A quantum dot of 17 unit cubes in three layers

Layer 1:
· A B ·
· C D ·
E F G H

Layer 2:
· I J ·
· K L ·
M N O P

Layer 3:
· · · ·
· · · ·
· Q · ·

Layers are stacked along z, with x to the right and y up the page. Bound the lowest eigenvalue λ of the continuum −∇² in the union of A to Q, with ψ = 0 on its surface. Then bound the probabilities of some well-occupied cubes.

Bounds, including those on probabilities, are rounded outwards (lower ones down, upper ones up). Gaps and the probabilities' ranges come from the printed bounds.

Enlarging the dot lowers λ, so the enclosing 4×3×3 box gives λ ≥ π²(1/16 + 1/9 + 1/9) ≥ 2.810. The ball of the same volume 17, with a radius just under 1.5951, lies lower too (Faber–Krahn), so λ ≥ π²/1.5951² ≥ 3.879. Along a wall-to-wall chord of length ℓ, the kinetic energy is at least π²/ℓ² per unit probability. Summed over the axis-parallel chords through a point, 1/ℓ² is 1/16 + 1/9 + 1/9 = 41/144 in F and N; 1/16 + 1/9 + 1/4 = 61/144 in G and O; 1/9 + 1/4 + 1/4 = 11/18 in A, B, C, D, I, J, K and L; 1/16 + 1/4 + 1 = 21/16 in E, H, M and P; 1/9 + 1 + 1 = 19/9 in Q. So λ ≥ 41π²/144 ≥ 2.810.

A plane section, which costs at least its own lowest level (certified separately), can replace two of the chords. Each cube then pays for its section and for the chord normal to it.

normal | sections and their lower bounds | a cheapest cube | λ ≥
x | ACFIKNQ 3.47; BDGJLO 3.56; EM, HP 12.33 | F: 3.47 + π²/16 | 4.08
y | EFGHMNOPQ 2.88; ABIJ, CDKL 4.93 | F: 2.88 + π²/9 | 3.97
z | ABCDEFGH, IJKLMNOP 3.39; Q 19.73 | F: 3.39 + π²/9 | 4.48

The inscribed 2×3×2 box ABCDFGIJKLNO gives λ ≤ 11π²/18 ≤ 6.032. A better trial state mixes the normalized ground states of two boxes, each extended by zero: u₁ on ABCDFGIJKLNO (2×3×2, level 6.032) and u₂ on EFGHMNOP (4×1×2, level 12.96). Where they overlap, (∫uᵢuⱼ, ∫∇uᵢ·∇uⱼ) is (0.303, 1.28) for u₁u₂. These are rounded to the safe side, and ψ = 10u₁ + u₂ has ∫ψ² ≥ 107.06 and ∫|∇ψ|² ≤ 641.76, so λ ≤ 5.995.

Hersch's method gives each shared face its own number p, and adds p∫ψ² over that face to the energy on one side and −p∫ψ² on the other, which changes nothing in total. Each cube then separates into intervals with these Robin coefficients at their ends (∞ at walls), and λ is at least the lowest cube's level. The table gives each interval's two coefficients and its ground state, with rounded constants and coordinates measured within the cube, and adds up the exact levels, each rounded down.

cube | x ends: ground state | y | z | level ≥
A | (∞, 0): sin(πx/2) | (−0.74, ∞): sin(0.861(1−y)) | (∞, 0.01): sin(1.58z) | 2.46 + 0.74 + 2.48 = 5.68
B | (0, ∞): cos(πx/2) | (−0.73, ∞): sin(0.876(1−y)) | (∞, 0): sin(πz/2) | 2.46 + 0.76 + 2.46 = 5.68
C | (∞, 0.01): sin(1.58x) | (0.22, 0.74): cos(0.916y − 0.24) | (∞, −0.05): sin(1.54z) | 2.48 + 0.83 + 2.36 = 5.67
D | (−0.01, ∞): sin(1.56(1−x)) | (0.21, 0.73): cos(0.906y − 0.23) | (∞, −0.02): sin(1.56z) | 2.44 + 0.82 + 2.42 = 5.68
E | (∞, −2.51): sinh(2.47x) | (∞, ∞): sin(πy) | (∞, −0.24): sin(1.40z) | −6.13 + 9.86 + 1.96 = 5.69
F | (2.51, 0): cos(1.14(1−x)) | (∞, −0.22): sin(1.42y) | (∞, −0.04): sin(1.54z) | 1.30 + 2.00 + 2.38 = 5.68
G | (0, 2.61): cos(1.15x) | (∞, −0.21): sin(1.42y) | (∞, −0.06): sin(1.53z) | 1.33 + 2.02 + 2.34 = 5.69
H | (−2.61, ∞): sinh(2.58(1−x)) | (∞, ∞): sin(πy) | (∞, 0.02): sin(1.58z) | −6.66 + 9.86 + 2.50 = 5.70
I | (∞, 0): sin(πx/2) | (−0.72, ∞): sin(0.891(1−y)) | (−0.01, ∞): sin(1.56(1−z)) | 2.46 + 0.79 + 2.44 = 5.69
J | (0, ∞): cos(πx/2) | (−0.73, ∞): sin(0.876(1−y)) | (0, ∞): cos(πz/2) | 2.46 + 0.76 + 2.46 = 5.68
K | (∞, 0.03): sin(1.59x) | (0.02, 0.72): cos(0.775y − 0.026) | (0.05, ∞): sin(1.60(1−z)) | 2.52 + 0.60 + 2.56 = 5.68
L | (−0.03, ∞): sin(1.55(1−x)) | (0.18, 0.73): cos(0.888y − 0.20) | (0.02, ∞): sin(1.58(1−z)) | 2.40 + 0.78 + 2.50 = 5.68
M | (∞, −2.69): sinh(2.66x) | (∞, ∞): sin(πy) | (0.24, ∞): sin(1.71(1−z)) | −7.10 + 9.86 + 2.92 = 5.68
N | (2.69, 0.2): sin(1.28x + 0.44) | (∞, −0.02): sin(1.56y) | (0.04, 3.75): sin(1.27(1−z) + 0.33) | 1.64 + 2.42 + 1.62 = 5.68
O | (−0.2, 2.6): sin(1.01(1−x) + 0.37) | (∞, −0.18): sin(1.45y) | (0.06, ∞): sin(1.61(1−z)) | 1.01 + 2.09 + 2.58 = 5.68
P | (−2.6, ∞): sinh(2.57(1−x)) | (∞, ∞): sin(πy) | (−0.02, ∞): sin(1.56(1−z)) | −6.61 + 9.86 + 2.42 = 5.67
Q | (∞, ∞): sin(πx) | (∞, ∞): sin(πy) | (−3.75, ∞): sinh(3.75(1−z)) | 9.86 + 9.86 − 14.04 = 5.68

Hence λ ≥ 5.67, set by C and P, which beats the planes' 4.48. Subdividing tightens this. Each row below uses the optimal p on its grid for the lower bound, and Rayleigh–Ritz with piecewise triquadratic functions for the upper one. Graded parts grow as 1:3:5 from both ends.

parts per side | numbers p | functions | lower | upper | gap/upper | time
1 | 27 | 59 | 5.69 | 5.92 | 3.9% | 8 ms
2 equal | 312 | 743 | 5.75 | 5.86 | 1.9% | 40 ms
4 equal | 2880 | 7247 | 5.795 | 5.843 | 0.82% | 0.5 s
4 graded | 2880 | 7247 | 5.808 | 5.841 | 0.56% | 0.5 s
6 graded | 10152 | 26039 | 5.822 | 5.839 | 0.29% | 7.9 s

Add a potential ±v where the ground state has probability P. As a trial state it gives λ(±v) ≤ λ ± vP, so with λ ≤ 5.839, Hersch's lower bounds on λ(+v) and λ(−v) confine P.

place | v | λ(+v) ≥ | λ(−v) ≥ | proved range of P | best trial state
K | 2 | 6.068 | 5.481 | 11.4% to 17.9% | 14.6%
L | 2 | 6.063 | 5.487 | 11.2% to 17.6% | 14.3%
C | 2 | 6.061 | 5.489 | 11.1% to 17.5% | 14.3%